²⁶F in the d5/2–s1/2–d3/2 shell model with a surface delta force, spin 0

²⁶F is modelled as one proton and nine neutrons outside an inert ¹⁶O core, in the finite basis of the orbits 0d5/2, 1s1/2 and 0d3/2 at ε = 0, 0.9 and 5.1 MeV. They interact only through the surface delta force −4πA δ(Ω₁₂), with all radial integrals set to 1 and A = 0.8 MeV for pairs of isospin 0 and 0.7 MeV for isospin 1. Bound E, the lowest of the 25 levels with spin I = 0.

After allowing for any numerical error, bounds are rounded outwards (lower ones down, upper ones up). Gaps come from the printed numbers.

Diagonal elements of the interaction V, in MeV:
d5/2–d5/2, J = 0…5: −2.10, −1.30, −0.48, −0.73, −0.20, −1.14
d5/2–s1/2, J = 2, 3: −0.64, −1.60 (T = 0) and −0.84, 0 (T = 1)
d5/2–d3/2, J = 1…4: −2.88, −1.14, −0.59, −1.14 (T = 0) and 0, −0.24, 0, −0.80 (T = 1)
s1/2–s1/2, J = 0, 1: −0.70, −0.80
s1/2–d3/2, J = 1, 2: −1.60, −0.96 (T = 0) and 0, −0.56 (T = 1)
d3/2–d3/2, J = 0…3: −1.40, −0.96, −0.28, −0.96
Between J = 0 pairs in d5/2, s1/2, d3/2, V ≈ [−2.10, −1.21, −1.71; −1.21, −0.70, −0.99; −1.71, −0.99, −1.40].

Average over all determinants of protons (d5/2)¹, neutrons (d5/2)⁶ (s1/2)² (d3/2)¹. Pair counts times means of the unrounded V, isospin 0 then 1, are 3.5·(−1.02857) + 17.5·(−0.42000) for d5/2–d5/2, 1·(−1.20000) + 13·(−0.35000) for d5/2–s1/2, 0.5·(−1.20000) + 6.5·(−0.35000) for d5/2–d3/2, 1·(−0.70000) for s1/2–s1/2 and 2·(−0.35000) for s1/2–d3/2. With Σε = 6.9, this centroid, taken without regard to spin, is −14.07.

H is the sum over 45 pairs of V + (ε₁ + ε₂)/9, whose lowest eigenvalues, with their (J, T), are at least −4.409 (1, 0), −3.847 (0, 1), −2.604 (3, 0) and −2.270 (2, 0). So E ≥ 45·(−4.409) ≥ −198.41. By Yang's bound one pair state holds at most 10·16/(2·24) = 10/3 pairs, so filling the multiplets gives E ≥ 10·(−4.409) + 10·(−3.847) + (70/3)·(−2.604) + (5/3)·(−2.270) ≥ −147.11.

Minimizing ⟨H⟩ over two-body density matrices that obey necessary conditions gives a lower bound. Coupled to good angular momentum, the matrix has 63 entries, with ⟨I²⟩ = 0 and ⟨T²⟩ ≥ 20. D, Q and G require ⟨O†O⟩ ≥ 0 for O = aa, a†a† and a†a, and T1 and T2 require ⟨O†O + OO†⟩ ≥ 0 for a†a†a† and a†a†a, in blocks labelled by the rank and isospin of O. Where a row's optimum clearly violates a block not yet imposed, one is named. The last row gives up isospin averaging, to fix exactly Z = 1 valence proton.
conditions | blocks, largest size | E ≥ | gap | violated eigenvalue | time
D | 10, 5 | −103.19 | 1896% | G(1, 0): −4.8 | 40 ms
DQ | 20, 5 | −102.91 | 1890% | G(1, 0): −4.0 | 60 ms
DG | 22, 8 | −27.52 | 320% | Q(3, 0): −0.094 | 0.2 s
DQG | 32, 8 | −26.63 | 301% | T2(5/2, 1/2): −0.23 | 0.2 s
+T1 | 45, 22 | −22.73 | 220% | T2(3/2, 1/2): −0.11 | 0.3 s
+T2 | 60, 66 | −19.80 | 159% | – | 2 s
+sharp Z | 64, 130 | −15.29 | 65% | – | 31 s
From above, diagonalization (394 states, 0.2 s) gives −12.17. So −15.29 ≤ E ≤ −12.17 MeV, with the lower bound from the +sharp Z row, whose own certificate isn't printed. Gaps to that upper bound are shares of 4.80 MeV, the depth of V's lowest eigenvalue.

In the trial state, the DQG certificate's squares make up its gap of 14.46 MeV (D 53%, G 40%, Q 7%). Of its 12 G blocks, these matter most. Listed, from unrounded values, are the lowest eigenvalue at the DQ optimum, the MeV lost if the block is dropped, its squares' value in the trial state, and the main transitions in its leading square (where that is well determined).
block | eigenvalue | loss | value | transitions
(3, 0) | −2.11 | 8.8 | 2.36 | 55% d3/2→d5/2, 28% d5/2→d5/2, 11% d3/2→d3/2
(1, 0) | −4.00 | 8.3 | 0.94 | –
(2, 0) | −2.42 | 4.2 | 2.36 | 42% d5/2→d5/2, 21% d3/2→s1/2, 15% d5/2→s1/2
(4, 0) | −1.24 | 0.013 | 0.04 | 90% d5/2→d5/2, 10% d3/2→d5/2
(0, 0) | 1.23 | 0.010 | 0.05 | –

The orbits' occupations (uncertified), and the number of pairs in the fullest J = 0 isotriplet:
optimum | d5/2 | s1/2 | d3/2 | pairs
DQ | 4.95 | 2.00 | 3.05 | 25.00
DQG | 5.99 | 2.03 | 1.99 | 1.33
+T1 | 5.96 | 1.78 | 2.25 | 1.49
+T2 | 6.63 | 2.08 | 1.28 | 1.59
diagonalization | 6.21 | 1.70 | 2.08 | 1.05

With ⟨H⟩ ≤ −12.17 added, the last rung proves that the lowest state has, on average, 4.96 to 6.84 nucleons in d5/2, 1.15 to 3.01 in s1/2 and 1.23 to 2.61 in d3/2. So d5/2 holds at least 0.16 fewer than the 7 of simple filling.